Raising a lower bound with cutting planes, one fixed square at a time: one Na–C σ bond and three empty orbitals of methylsodium

Methylsodium (CH₃Na, SMILES [Na]C). Its heavy atoms lie along y. Bond lengths in Å: Na–C 2.33. We keep 2 electrons in 5 delocalized RHF/6-31G* orbitals, named by their main parts, and freeze the other 18. Filled in the mean field: 1 = σ(Na–C). Empty: 2 = sp(Na) + σ*(Na–C), 3 = px(Na), 4 = pz(Na), 5 = sp(Na) − σ*(Na–C).

Let a_p and b_p remove an up and a down electron from orbital p, and E_pq = a_p†a_q + b_p†b_q. Then H = Σ h_pq E_pq + ½ Σ (pq|rs) (E_pq E_rs − δ_qr E_ps) is defined by these rounded integrals, with h_pq = h_qp and (pq|rs) = (qp|rs) = (rs|pq). Any others are set to zero. That can drop small repulsion integrals, apart from their mean field, which we add to h. With that and the rounding, this H is only a model of the active space. Energies are in millihartree.
h11 = −781, h22 = −309, h33 = −273, h44 = −273, h55 = −302, h12 = 77, h15 = −84, h25 = 78
(11|11) = 492, (11|22) = 176, (11|33) = 174, (11|44) = 174, (11|55) = 278, (22|22) = 221, (22|33) = 167, (22|44) = 167, (22|55) = 157, (33|33) = 173, (33|44) = 153, (33|55) = 160, (44|44) = 173, (44|55) = 160, (55|55) = 204
(12|12) = 24, (13|13) = 7, (14|14) = 7, (15|15) = 50, (23|23) = 22, (24|24) = 22, (25|25) = 13, (34|34) = 10, (35|35) = 20, (45|45) = 20
(11|12) = −77, (11|15) = 84, (11|25) = −54, (22|12) = 10, (22|15) = −2, (22|25) = −3, (33|12) = 3, (33|15) = −9, (33|25) = −13, (44|12) = 3, (44|15) = −9, (44|25) = −13, (55|12) = −26, (55|15) = 24, (55|25) = −27
(12|15) = −29, (12|25) = 10, (13|23) = 9, (13|35) = −10, (14|24) = 9, (14|45) = −10, (15|25) = −10, (23|35) = −11, (24|45) = −11

E₀ is the lowest energy of this finite-basis H for 2 electrons with total spin 0. ⟨H⟩ is linear in the moments γ_pq = ⟨E_pq⟩ and Γ(pq|rs) = ⟨E_pq E_rs⟩ − δ_qr γ_ps, the spin-free one- and two-electron reduced density matrices (RDMs). As H is real, we can take the state to be real, with γ_pq = γ_qp and Γ(pq|rs) = Γ(rs|pq) = Γ(qp|sr). Minimizing ⟨H⟩ over all values of the moments that meet a chosen set of necessary conditions is a semidefinite program, and gives a lower bound (the variational 2-RDM method, or bootstrap).

Our operators are the excitations E_pq, the triplet excitations M_pq = √6 b_p†a_q, the singlet pairs S_pq = b_q a_p + b_p a_q, the triplet pairs T_pq = √6 a_q a_p, the hole pairs S† and T†, and c_p = √2 a_p and c†. The square roots only clear fractions. Averaging a state over all directions of its spin leaves γ and Γ unchanged, so we always do so, for trial states too. Then γ and Γ determine the averages of our operators' products. Normal ordering gives
⟨E_pq†E_rs⟩ = δ_pr γ_qs + Γ(qp|rs)
⟨M_pq†M_rs⟩ = 3δ_pr γ_qs − Γ(qp|rs) − 2Γ(qs|rp)
⟨S_pq†S_rs⟩ = Γ(pr|qs) + Γ(ps|qr)

The N-representability conditions that we impose are:
- Sum rules, two for the number of electrons and one for the total spin: Σ γ_pp = 2, Σ_r Γ(pq|rr) = γ_pq and Σ_r Γ(pr|rq) = γ_pq.
- Box bounds: 0 ≤ γ_pp ≤ 2, 0 ≤ Γ(pp|qq) ≤ 4, and any other γ is within ±1 and Γ within ±2.
- ⟨A†A⟩ ≥ 0 for each single operator A above.
- The square O†O has ⟨O†O⟩ ≥ 0 for every real combination O of the operators in a chosen basis, so that their moment matrix ⟨A†B⟩ is positive semidefinite. It has a block for each type of operator, and the constant 1 counts as type E. Complete blocks give the P (S, T), Q (S†, T†) and G (E, M) conditions. With only two electrons, P alone would already be exact.

This H is small enough to diagonalize, so we do that first. To make a trial state, we take the main kets of the exact lowest state, and optimize and round their amplitudes. This trial state, which we don't normalize, gives an upper bound. In its kets, pq creates the singlet pair a_p†b_q† + a_q†b_p†, and pp creates a_p†b_p†.
ψ = 200|11⟩ − 17|55⟩ + 13|25⟩ − 12|22⟩ + 10|12⟩ − 4|15⟩
Its energy is U ≈ −1079.530, and its correlation energy, counted from its first ket, is 9.5. The orbitals hold 1.96, 0.02, 0.00, 0.00 and 0.02 electrons. By the gap we mean U minus the lower bound, and by a gain or loss a rise or fall of the lower bound. We also solve with complete blocks beforehand, and use that bound and E₀ to judge our progress and decide when to stop.

We start with the operators that act only within orbitals {1, 2, 3, 5}:
Block E: all but E14, E24, E34, E41, E42, E43, E44, E45 and E54
Block M: all but M14, M24, M34, M41, M42, M43, M44, M45 and M54
Block S: all but S14, S24, S34, S44 and S45
Block S†: all but S14†, S24†, S34†, S44† and S45†
Block T: all but T14, T24, T34 and T45
Block T†: all but T14†, T24†, T34† and T45†
Block c: all but c4
Block c†: all but c4†
The bound is then −1317.5.

Instead of enlarging the basis, we now add cutting planes: single conditions ⟨O†O⟩ ≥ 0, in which O has up to 3 terms with fixed coefficients. The most violated cut on a few operators is the lowest eigenvector of their moment matrix at the minimizer. We also try 1 − θ times that matrix plus θ times the trial state's, which favours an O that nearly annihilates ψ. The eigenvectors are scaled and rounded to integers.

If the square averages to −v at the minimizer and to s in ψ, then moving the minimizer a fraction v/(v + s) of the way to ψ satisfies the cut. So its gain has the ceiling gap × v/(v + s). At each step we search all the operators, in the basis or not, for small sets that give a violated cut, and shortlist up to ten by cheap estimates that use ψ. We make their cuts for θ = 0, 0.5, 0.8 and 0.95, and discard any that the minimizer satisfies. We try the rest by solving again, and keep the best. Those that we show or work through are picked afterwards: the winner, and a random sample that favours cuts from the same set. Choices are made before rounding, and ties or very near ties are broken arbitrarily. Gains, losses and computed bounds follow from the rounded gaps, so a very small gain or loss shows as zero. Moments, matrix entries, weights and other diagnostics are each rounded from unrounded values, so they can disagree in the last digits, or show as zero when small. Numbers are computed in floating point unless they are called proved. Proved bounds are rounded outwards, and the windows between them come from the printed numbers, as do percentages. By the minimizer we mean the optimal moments, taken near their analytic centre if they aren't unique.

The dual solution is a certificate: it writes ⟨H⟩ as the bound plus nonnegative terms, such as weighted squares. A term's slack is its value in ψ, so the slacks add up to the gap and show where the bound, or ψ, falls short. In a tight certificate, an operator's square can therefore have a large weight only if the operator nearly annihilates ψ. A certificate's split into squares isn't unique, so squares that we quote in different places can come from different splits.

Step 1. The gap is 238.0. We try 6 cuts, and show 5.
Terms with most slack, taking at most one from each block: 22(2 + Γ(24|24)) has 44; 22(2 − Γ(24|54)) has 44.
The minimizer has Γ(24|24) = −2 (0.00 in ψ; coefficient 22 in ⟨H⟩, counting every term with this moment) and Γ(24|54) = 2 (0.00 in ψ; coefficient −22 in ⟨H⟩). For A = M24, B = M42 and C = M54,
⟨A†A⟩ = 3γ44 − 2Γ(22|44) − Γ(24|42) = 0
⟨A†B⟩ = −3Γ(24|24) = 6, ⟨B†B⟩ = 3γ22 − 2Γ(22|44) − Γ(24|42) = 0.06
⟨A†C⟩ = −Γ(24|45) − 2Γ(25|44) = 0, ⟨B†C⟩ = −3Γ(24|54) = −6, ⟨C†C⟩ = 3γ44 − 2Γ(44|55) − Γ(45|54) = 0
In ψ, these entries are 0; 0, 0.06; 0, 0, 0.
θ | O | ⟨O†O⟩ | in ψ | ceiling | gain
0 | A − B − C | −24 | 0.1 | 237 | 87.7
0.8 | E14 + E24 + E42 | −8.0 | 0.02 | 237 | 71.8
0.5 | E14 + E42 − E54 | −8.0 | 0.02 | 237 | 71.8
0.5 | M34 − M43 | −12 | 0 | 238 | 20.0
0 | S12 + S22 + S44 | −16 | <0.1 | 238 | 72.0
We keep the square of M24 − M42 − M54. Since M54 takes an electron from the nearly empty pz(Na), it nearly annihilates ψ, and its square averages to about 0 there.

Step 2. The gap is 150.3. We try 6 cuts, and show 5.
Terms with most slack: 20(2 − Γ(14|54)) has 40; 20(2 + Γ(45|45)) has 40.
The minimizer has Γ(14|24) = −2 (0.00 in ψ; coefficient 18 in ⟨H⟩) and Γ(14|54) = 2 (0.00 in ψ; coefficient −20 in ⟨H⟩). For A = E14, B = E42 and C = E45,
⟨A†A⟩ = γ44 + Γ(14|41) = 0
⟨A†B⟩ = Γ(14|24) = −2, ⟨B†B⟩ = γ22 + Γ(24|42) = 0.02
⟨A†C⟩ = Γ(14|54) = 2, ⟨B†C⟩ = γ25 + Γ(24|45) = −0.02, ⟨C†C⟩ = γ55 + Γ(45|54) = 0.02
In ψ, these entries are 0; 0, 0.02; 0, −0.02, 0.02.
θ | O | ⟨O†O⟩ | in ψ | ceiling | gain
0 | 2A + B − C | −16 | 0.1 | 149 | 71.6
0 | E14 − E45 − E54 | −8.0 | 0.02 | 150 | 79.8
0 | 2 M14 − M42 + M45 | −48 | 0.3 | 149 | 71.6
0 | M34 − M43 | −12 | 0 | 150 | 20.0
0 | S12 + S44 + S55 | −16 | <0.1 | 150 | 72.0
We keep the square of E14 − E45 − E54. Since E54 takes an electron from the nearly empty pz(Na), it nearly annihilates ψ, and its square averages to about 0 there.

Step 3. The gap is 70.5. We try 13 cuts, and show 6.
Slack in each block or other part of the certificate, leaving out any that rounds to zero: box bounds 70, cuts 1.
Terms with most slack: 18(2 + Γ(14|24)) has 36; 10(2 + Γ(34|34)) has 20; 7.0(2 + Γ(14|14)) has 14.
The minimizer has Γ(14|24) = −2 (0.00 in ψ; coefficient 18 in ⟨H⟩) and Γ(14|14) = −2 (0.00 in ψ; coefficient 7 in ⟨H⟩). For A = E14, B = E42 and C = E41,
⟨A†A⟩ = γ44 + Γ(14|41) = 0
⟨A†B⟩ = Γ(14|24) = −2, ⟨B†B⟩ = γ22 + Γ(24|42) = 0.02
⟨A†C⟩ = Γ(14|14) = −2, ⟨B†C⟩ = γ12 + Γ(14|42) = 0.10, ⟨C†C⟩ = γ11 + Γ(14|41) = 1.95
In ψ, these entries are 0; 0, 0.02; 0, 0.09, 1.96.
θ | O | ⟨O†O⟩ | in ψ | ceiling | gain
0 | 2A + 2B + C | −22 | 2.4 | 64 | 40.2
0.8 | A + B | −4.0 | 0.02 | 70 | 35.8
0.95 | 7 E14 + 7 E24 + E41 | −54 | 2.0 | 68 | 27.0
0.95 | 7 M14 + 7 M24 − M41 | −162 | 5.9 | 68 | 27.0
0 | S12 + S33 + S44 | −16 | <0.1 | 71 | 40.0
0 | S12 + S44 | −8.0 | 0.01 | 70 | 35.9
We keep the square of 2 E14 + 2 E42 + E41.

Step 4. The gap is 30.3. We try 6 cuts, and show 4.
Slack by part: box bounds 24.0, E 0.2, cuts 5.8, M 0.1, S 0.2.
Terms with most slack: 10(2 + Γ(34|34)) has 20; the square of E14 + E42 + 0.5 E41 with weight 9.0 has 5.
The minimizer has Γ(34|34) = −2 (0.00 in ψ; coefficient 10 in ⟨H⟩). For A = S33 and B = S44,
⟨A†A⟩ = 2Γ(33|33) = 0.00
⟨A†B⟩ = 2Γ(34|34) = −4, ⟨B†B⟩ = 2Γ(44|44) = 0
In ψ, these entries are 0; 0, 0.
θ | O | ⟨O†O⟩ | in ψ | ceiling | gain
0 | A + B | −8.0 | 0 | 30 | 20.0
0 | E34 + E43 | −4.0 | 0 | 30 | 20.0
0.8 | M34 − M43 | −12 | 0 | 30 | 20.0
0 | 2 S33 + 2 S44 + S12 | −43 | <0.1 | 30 | 24.7
We keep the square of 2 S33 + 2 S44 + S12.

Step 5. The gap is 5.64. We try 8 cuts, and show 7.
Terms with most slack: the square of E14 + E42 + 0.5 E41 with weight 6.5 has 3.9; 0.50(2 + Γ(14|14)) has 1.0.
The minimizer has Γ(14|14) = −2 (0.00 in ψ; coefficient 7 in ⟨H⟩). For A = M14 and B = M41,
⟨A†A⟩ = 3γ44 − 2Γ(11|44) − Γ(14|41) = 0
⟨A†B⟩ = −3Γ(14|14) = 6, ⟨B†B⟩ = 3γ11 − 2Γ(11|44) − Γ(14|41) = 5.82
In ψ, these entries are 0; 0, 5.87.
θ | O | ⟨O†O⟩ | in ψ | ceiling | gain
0 | 2A − B | −18 | 5.9 | 4.2 | 0.76
0.8 | 4A − B | −42 | 5.9 | 4.9 | 0.88
0.95 | 14A − B | −162 | 5.9 | 5.4 | 0.96
0.95 | E34 + E43 | −0.67 | 0 | 5.6 | 0.67
0.5 | M34 − M43 | −2.0 | 0 | 5.6 | 0.67
0.8 | S12 − S44 | −2.7 | 0.01 | 5.6 | 0.66
0 | S33 + S44 | −1.3 | 0 | 5.6 | 0.67
We keep the square of 14 M14 − M41.

Step 6. The gap is 4.68. We try 8 cuts, and show 5.
Slack by part: E 0.09, cuts 4.39, M 0.08, S 0.12.
The minimizer has Γ(34|34) = 0.15 (0.00 in ψ; coefficient 10 in ⟨H⟩). For A = E34 and B = E43,
⟨A†A⟩ = γ44 + Γ(34|43) = 0
⟨A†B⟩ = Γ(34|34) = 0.146, ⟨B†B⟩ = γ33 + Γ(34|43) = 0.00
In ψ, these entries are 0; 0, 0.
θ | O | ⟨O†O⟩ | in ψ | ceiling | gain
0 | A − B | −0.29 | 0 | 4.7 | 3.66
0.8 | E14 + E42 | −0.56 | 0.020 | 4.5 | 3.51
0.95 | 2 M14 − M42 | −3.4 | 0.06 | 4.6 | 3.60
0.95 | M34 + M43 | −0.88 | 0 | 4.7 | 3.66
0.95 | S12 + S44 | −1.2 | 0.01 | 4.6 | 3.63
We keep the square of E34 − E43.

Step 7. The gap is 1.019. We try 15 cuts, and show 6.
Terms with most slack: the square of M14 − 0.07 M41 with weight 16 has 0.49; the square of E14 − E45 − E54 with weight 10 has 0.23; the square of M24 − M42 − M54 with weight 3.7 has 0.22.
The minimizer has Γ(14|14) = −0.07 (0.00 in ψ; coefficient 7 in ⟨H⟩). For A = S44 and B = S11,
⟨A†A⟩ = 2Γ(44|44) = 0
⟨A†B⟩ = 2Γ(14|14) = −0.1393, ⟨B†B⟩ = 2Γ(11|11) = 3.89
In ψ, these entries are 0; 0, 3.90.
θ | O | ⟨O†O⟩ | in ψ | ceiling | gain
0 | 23A + B | −2.5 | 3.9 | 0.40 | 0.192
0.5 | 40A + B | −7.3 | 3.9 | 0.66 | 0.318
0.5 | 40 E14 + E41 | −3.6 | 2.0 | 0.66 | 0.112
0.5 | 40 M14 − M41 | −11 | 5.9 | 0.66 | 0.317
0.95 | 11 S44 + 11 S55 + S11 | −6.2 | 0.02 | 1.02 | 0.000
0 | 5 S44 + S12 | −0.011 | 0.010 | 0.53 | 0.007
We keep the square of 40 S44 + S11.

Step 8. The gap is 0.701. We try 15 cuts, and show 6.
Slack by part: E 0.01, cuts 0.64, M 0.02, S 0.03.
Terms with most slack: the square of E14 − E45 − E54 with weight 10 has 0.23; the square of M24 − M42 − M54 with weight 3.7 has 0.22; the square of S44 + … with weight 70 has 0.17.
The minimizer has Γ(14|54) = 0.006 (0.000 in ψ; coefficient −20 in ⟨H⟩) and Γ(45|45) = −0.006 (0.000 in ψ; coefficient 20 in ⟨H⟩). For A = E14, B = E54 and C = E45,
⟨A†A⟩ = γ44 + Γ(14|41) = 0
⟨A†B⟩ = Γ(14|45) = 0, ⟨B†B⟩ = γ44 + Γ(45|54) = 0
⟨A†C⟩ = Γ(14|54) = 0.0064, ⟨B†C⟩ = Γ(45|45) = −0.0064, ⟨C†C⟩ = γ55 + Γ(45|54) = 0.0256
In ψ, these entries are 0; 0, 0; 0, 0, 0.023.
θ | O | ⟨O†O⟩ | in ψ | ceiling | gain
0 | 2A − 2B − C | −0.026 | 0.023 | 0.37 | 0.126
0.5 | 3A − 3B − C | −0.051 | 0.023 | 0.48 | 0.167
0.8 | 7A − 7B − C | −0.15 | 0.023 | 0.61 | 0.127
0.95 | 26A − 26B − C | −0.64 | 0.023 | 0.68 | 0.034
0 | 9 S44 + 9 S55 + S11 | −2.8 | 0.22 | 0.65 | 0.000
0.5 | 8 S44 + S12 | −0.025 | 0.010 | 0.50 | 0.010
We keep the square of 3 E14 − 3 E54 − E45.

Step 9. The gap is 0.534. We try 15 cuts, and show 7.
The minimizer has Γ(24|24) = −0.006 (0.000 in ψ; coefficient 22 in ⟨H⟩) and Γ(24|54) = 0.006 (0.000 in ψ; coefficient −22 in ⟨H⟩). For A = M24, B = M54 and C = M42,
⟨A†A⟩ = 3γ44 − 2Γ(22|44) − Γ(24|42) = 0
⟨A†B⟩ = −Γ(24|45) − 2Γ(25|44) = 0, ⟨B†B⟩ = 3γ44 − 2Γ(44|55) − Γ(45|54) = 0
⟨A†C⟩ = −3Γ(24|24) = 0.0178, ⟨B†C⟩ = −3Γ(24|54) = −0.0178, ⟨C†C⟩ = 3γ22 − 2Γ(22|44) − Γ(24|42) = 0.071
In ψ, these entries are 0; 0, 0; 0, 0, 0.060.
θ | O | ⟨O†O⟩ | in ψ | ceiling | gain
0 | 2A − 2B − C | −0.071 | 0.060 | 0.289 | 0.127
0.5 | 3A − 3B − C | −0.14 | 0.060 | 0.37 | 0.149
0.8 | 7A − 7B − C | −0.43 | 0.060 | 0.47 | 0.064
0.95 | 25A − 25B − C | −1.7 | 0.06 | 0.52 | 0.018
0.95 | 25 E24 − 25 E54 + E42 | −0.57 | 0.020 | 0.52 | 0.018
0.95 | 15 S25 − 15 S44 − S11 | −6.8 | <0.01 | 0.53 | 0.000
0 | 5 S44 + S12 | −0.011 | 0.010 | 0.280 | 0.007
We keep the square of 3 M24 − 3 M54 − M42.

Step 10. The gap is 0.385. We try 11 cuts, and show 7.
Slack by part: E 0.007, cuts 0.359, M 0.003, S 0.014, S† 0.002.
The minimizer has Γ(14|54) = 0.008 (0.000 in ψ; coefficient −20 in ⟨H⟩). For A = S15 and B = S44,
⟨A†A⟩ = Γ(11|55) + Γ(15|51) = 0.002
⟨A†B⟩ = 2Γ(14|54) = 0.0162, ⟨B†B⟩ = 2Γ(44|44) = 0.0008
In ψ, these entries are 0.0016; 0, 0.
θ | O | ⟨O†O⟩ | in ψ | ceiling | gain
0 | A − B | −0.030 | 0.0016 | 0.37 | 0.000
0.95 | 2B − A | −0.060 | 0.0016 | 0.38 | 0.000
0 | 2 E43 − E34 | −0.0033 | 0 | 0.39 | 0.017
0 | 4 M14 − M42 | −0.029 | 0.060 | 0.125 | 0.007
0.8 | 2 M43 + M34 | −0.010 | 0 | 0.39 | 0.017
0.8 | 4 S44 + S12 | −0.053 | 0.010 | 0.32 | 0.021
0.5 | S33 − S44 | −0.0060 | 0 | 0.39 | 0.018
We keep the square of 4 S44 + S12.

Step 11. The gap is 0.364. We try 8 cuts, and show 5.
Terms with most slack: the square of S44 + 0.03 S11 with weight 70 has 0.17; the square of E14 − E54 − 0.33 E45 with weight 30 has 0.08; the square of M24 − M54 − 0.33 M42 with weight 11 has 0.07.
The minimizer has Γ(14|24) = −0.0007 (0.0000 in ψ; coefficient 18 in ⟨H⟩). For A = S44 and B = S12,
⟨A†A⟩ = 2Γ(44|44) = 0
⟨A†B⟩ = 2Γ(14|24) = −0.00133, ⟨B†B⟩ = Γ(11|22) + Γ(12|21) = 0.0106
In ψ, these entries are 0; 0, 0.010.
θ | O | ⟨O†O⟩ | in ψ | ceiling | gain
0 | 7A + B | −0.0080 | 0.010 | 0.162 | 0.004
0.5 | 12A + B | −0.021 | 0.010 | 0.247 | 0.005
0.8 | 27A + B | −0.061 | 0.010 | 0.31 | 0.003
0 | 9 S44 + 9 S55 + S11 | −1.3 | 0.22 | 0.31 | 0.000
0.5 | S33 + S44 | −0.00029 | 0 | 0.36 | 0.001
We keep the square of 12 S44 + S12.

With 11 cuts, the bound is −1079.889 and the gap is 0.359. We stop here, because our limited search finds no candidate that gains much, though a wider one might. These are the cuts' weights in the final certificate, and what each is now worth:
step | gain when added | weight now | loss if removed now
1 | 87.7 | 0 | 0.000
2 | 79.8 | 0 | 0.000
3 | 40.2 | 0 | 0.000
4 | 24.7 | 0.63 | 20.00
5 | 0.96 | 0 | 0.000
6 | 3.66 | 0 | 0.000
7 | 0.318 | 0.044 | 0.317
8 | 0.167 | 3.3 | 0.163
9 | 0.149 | 1.2 | 0.164
10 | 0.021 | 0.095 | 0.002
11 | 0.005 | 0.24 | 0.005
Putting the cuts' terms into the basis instead (13 more operators), so that the solver can choose the coefficients, leaves a gap of 0.045.

For comparison, we can always take the most violated cut that we find, with θ = 0. To offset the factors √6, we divide the violations in blocks M, T and T† by 3 before comparing them. That gives these cuts and gaps: S12 + S22 + S44 → 166.0; S15 − S33 − S44 → 126.0; S12 + S15 − S44 → 110.0; S22 − S44 − S55 → 86.0; S15 + S33 + S44 → 58.1; 2 S25 − 2 S44 − S11 → 12.20; 2 S44 − S11 − S25 → 5.15; S25 − S44 → 2.700; 4 S44 + 2 S55 + S11 → 1.327; S15 + S33 − S44 → 1.327. After as many cuts, the search above had 0.364.

Completing every block, which gives all of P, Q and G, would leave a gap of 0.045. Adding the T1 and T2 conditions as well, ⟨O†O + OO†⟩ ≥ 0 for every cubic O, would leave 0.045.

The sum-of-squares certificate for the conditions that we chose, rounded to rational numbers and verified in exact arithmetic, proves E₀ ≥ −1079.889.

With the trial state, we have proved −1079.889 ≤ E₀ ≤ −1079.530, a window of 0.359, or 3.8% of ψ's correlation energy. Our earlier diagonalization gave E₀ ≈ −1079.575, so the lower bound is off by 0.314 and the upper by 0.045.